The low levels of Li₅H¹⁵⁺ as a pentagonal pyramid

Nuclei 1–5 (charge 3) are at height z = 0, 0.68 from the z axis, at azimuths 0°, 72°, …, 288°; nucleus 6 (charge 1) is at (0,0,0.64). They are held fixed. An electron in ℝ³, at distances r₁, …, r₆ from them, has H = −½Δ − 3/r₁ − … − 3/r₅ − 1/r₆ in atomic units. Which levels lie below −11.045, and in what order?

Bounds are rounded outwards (lower ones down, upper ones up). Gaps come from the printed bounds.

The point group C₅v makes the sites within {1–5} equivalent. Its 4 symmetry sectors are named here by a function that belongs to each, about the centroid, (s) being the invariant one and φ the azimuth; (x,y) and (xy) are 2-fold. The second level of (s) is called 2(s). One s orbital on each of the 6 sites spans 2×(s), (x,y) and (xy), and the 18 p orbitals span 3×(s), 4×(x,y), 3×(xy) and (sin 5φ).

The table gives the distances Rᵢⱼ and, from their unrounded values, the potential of the other charges Zⱼ and ⟨H⟩ (rounded up) in each nucleus's own 1s orbital.
site | to 1 | to 2 | to 3 | to 4 | to 5 | to 6 | Σ Zⱼ/Rᵢⱼ | 1s energy
1 | 0 | 0.799 | 1.29 | 1.29 | 0.799 | 0.934 | 13.2 | −17.4
6 | 0.934 | 0.934 | 0.934 | 0.934 | 0.934 | 0 | 16.1 | −11.7

By Birman–Schwinger, the levels below −(4.7)²/2 are as many as the eigenvalues above 4.7 of Σ ZᵢPᵢₙ/n, where Zᵢ is site i's charge and Pᵢₙ projects on its shell n of Sturmians (hydrogen orbitals with exponent 4.7) in the inner product of −½Δ + 11.045. Past shell N, replacing 1/n by 0 can only lower that count, and by 1/(N+1) only raise it. The larger count is finite once 16/(N+1) < 4.7, from N = 3 on. Interval arithmetic gives these numbers of levels in each sector, and of states in all:
N | (s) | (x,y) | (xy) | others | states | time
2 | ≥1 | ≥0 | ≥0 | ≥0 | ≥1 | 10 ms
3 | 1–5 | 1–4 | 0–3 | 0 | 3–19 | 40 ms
4 | 2–3 | 1 | 0–1 | 0 | 4–7 | 40 ms
6 | 3 | 1 | 1 | 0 | 7 | 90 ms
So exactly 7 states, not counting spin, lie below −11.045.

Moving the exponent from 4.7 until a count changes encloses each level E.
level | N=4 (0.2 s) | N=8 (0.5 s) | N=13 (3.7 s) | functions | last gap/(−E)
1(s) | [−21, −19] | [−20.42, −20.25] | [−20.372, −20.332] | 588 | 0.2%
2(s) | [−14.0, −12.4] | [−13.673, −13.632] | [−13.6614, −13.6531] | 588 | 0.06%
3(s) | [−12.9, −9.2] | [−12.03, −11.88] | [−11.987, −11.957] | 588 | 0.3%
1(x,y) | [−18.7, −14.9] | [−17.73, −17.44] | [−17.645, −17.573] | 983 | 0.4%
1(xy) | [−16.3, −9.2] | [−14.27, −13.77] | [−14.13, −14.00] | 977 | 0.9%
Of 7 pairs of levels in different sectors, these columns order 4, 7 and 7. N = 13 proves 1(s) < 1(x,y) < 1(xy) < 2(s) < 3(s).

The first excitation, to 1(x,y), costs between 2.68 and 2.80.

With all lengths times 2, N = 13 gives 1(s) in [−11.85, −11.66], 1(x,y) in [−11.44, −11.19], 1(xy) in [−10.90, −10.55], 2(s) in [−8.94, −8.81] and 3(s) in [−8.265, −8.241]. So these levels have the same order at both sizes.